The saturation field of the spin-(1, ½) Heisenberg dimerized J₁–J₂ chain with biquadratic exchange

Each cell n ∈ ℤ has spins aₙ and bₙ of lengths 1 and ½ (ħ = 1), and

H = H₀ − h Sᶻ_total, with H₀ = Σₙ [aₙ·bₙ + 0.5 bₙ·aₙ₊₁ + 2 (aₙ·aₙ₊₁ + bₙ·bₙ₊₁) − 2 (aₙ·aₙ₊₁)²].

Bracket h_sat, the least h at which the polarized state is a ground state.

Bounds and percentage ranges are rounded outwards (lower ends down, upper ends up), but values after ≈ are rounded to the nearest. Excesses come from the printed numbers.

The polarized state has ⟨H₀⟩ = 1/2 + 0.5 × 1/2 + 2 × 1 + 2 × 1/4 − 2 × 1 = 1.25 per cell. A magnon (one spin lowered by a step) of momentum k costs an eigenvalue of h + T, where the Hermitian matrix T has

T_aa = −4.75 + 4 cos k, T_bb = −3.5 + 2 cos k, T_ab = √2 (0.5 + 0.25 e^(−ik)).

With u = cos k, det(h + T) = h² + 6uh − 8.25h + 8u² − 24u + 16. This is h(h − 2.25) at k = 0 and h² − 14.25h + 48 at k = π. Over all k, the largest root in h occurs at k = π. Below it a magnon lowers the energy, so h_sat ≥ h₁ = (57 + √177)/8 ≈ 8.78802.

N magnons that change H₀ by E prove h_sat ≥ −E/N. A site named twice is lowered twice. On Bloch sums of the magnon pairs a₁a₁, a₁a₂, a₁a₃ and a₁a₄ with momentum 0, H₀ changes by [[−17.5, 8, 0, 0], [8, −9.5, 4, 0], [0, 4, −9.5, 4], [0, 0, 4, −9.5]], with lowest level at most −22.8289, so h_sat ≥ 11.4144, above h₁. Each row below limits the span from the first magnon to the last, in sites ordered a₁, b₁, a₂, …, which cramps the larger N.

N | greatest span | states | momentum | mean span | h_sat ≥ | above h₁?
2 | 48 | 97 | 0 | 0.8 | 11.4298 | yes
3 | 24 | 600 | π | 10.3 | 10.5196 | yes
4 | 12 | 644 | 0 | 8.1 | 11.0495 | yes
5 | 8 | 404 | π | 6.3 | 9.1977 | yes
6 | 6 | 144 | 0 | 5.4 | 7.0845 | no

The two magnons favour a₁a₁ (66%), a₁a₂ (30%) and a₁a₃ (3.3%), with the rest spread over other configurations.

From above, H is the sum of the translates of

K = (1/2) (a₁·b₁ + a₂·b₂ + b₁·a₂) + 2 (a₁·a₂ + b₁·b₂) − 2 (a₁·a₂)² − h[(1/2) (aᶻ₁ + aᶻ₂ + bᶻ₁ + bᶻ₂)],

whose polarized state lies below all its states with 1, 2, 3 and 4 magnons beyond h ≈ 8.809, 12.7674, 9.842 and 6.384 respectively (no larger number needs more than the highest of these), so h_sat ≤ 12.768. Longer runs of sites, and added terms that cancel between translates, give these upper bounds:

best cluster tried of each length | equal shares | best terms added | excess over 11.4298 | time
a₁…b₂ | 12.768 | 12.757 | 12% | 0.07 s
a₁…a₃ | 14.033 | 11.883 | 4.0% | 0.2 s
a₁…b₃ | 13.886 | 11.882 | 4.0% | 0.2 s
a₁…a₄ | 13.823 | 11.589 | 1.4% | 2 s

So 11.4298 ≤ h_sat ≤ 11.589, which exceeds h₁ by 30.0 to 31.9%. The lower bound comes from the row with N = 2 and greatest span 48, and the upper from the row a₁…a₄, by separate certificates that are not printed.

With coupling g on (aₙ·aₙ₊₁)², and 2, 3 and 4 magnons kept within spans of only 32, 16 and 10 sites, which can understate or hide their binding:

g | h₁ | reached at | from 2 to 4 magnons | best upper bound on a₁…b₃
−0.5 | (57 + √177)/8 ≈ 8.7880 | k = π | not needed | 8.7881
−1 | (57 + √177)/8 ≈ 8.7880 | k = π | 9.2153 (N = 2) | 9.5277
−3 | (57 + √177)/8 ≈ 8.7880 | k = π | 13.8396 (N = 2) | 14.3035
−4 | (57 + √177)/8 ≈ 8.7880 | k = π | 16.2940 (N = 2) | 16.7548
−6 | (57 + √177)/8 ≈ 8.7880 | k = π | 21.2475 (N = 2) | 21.6976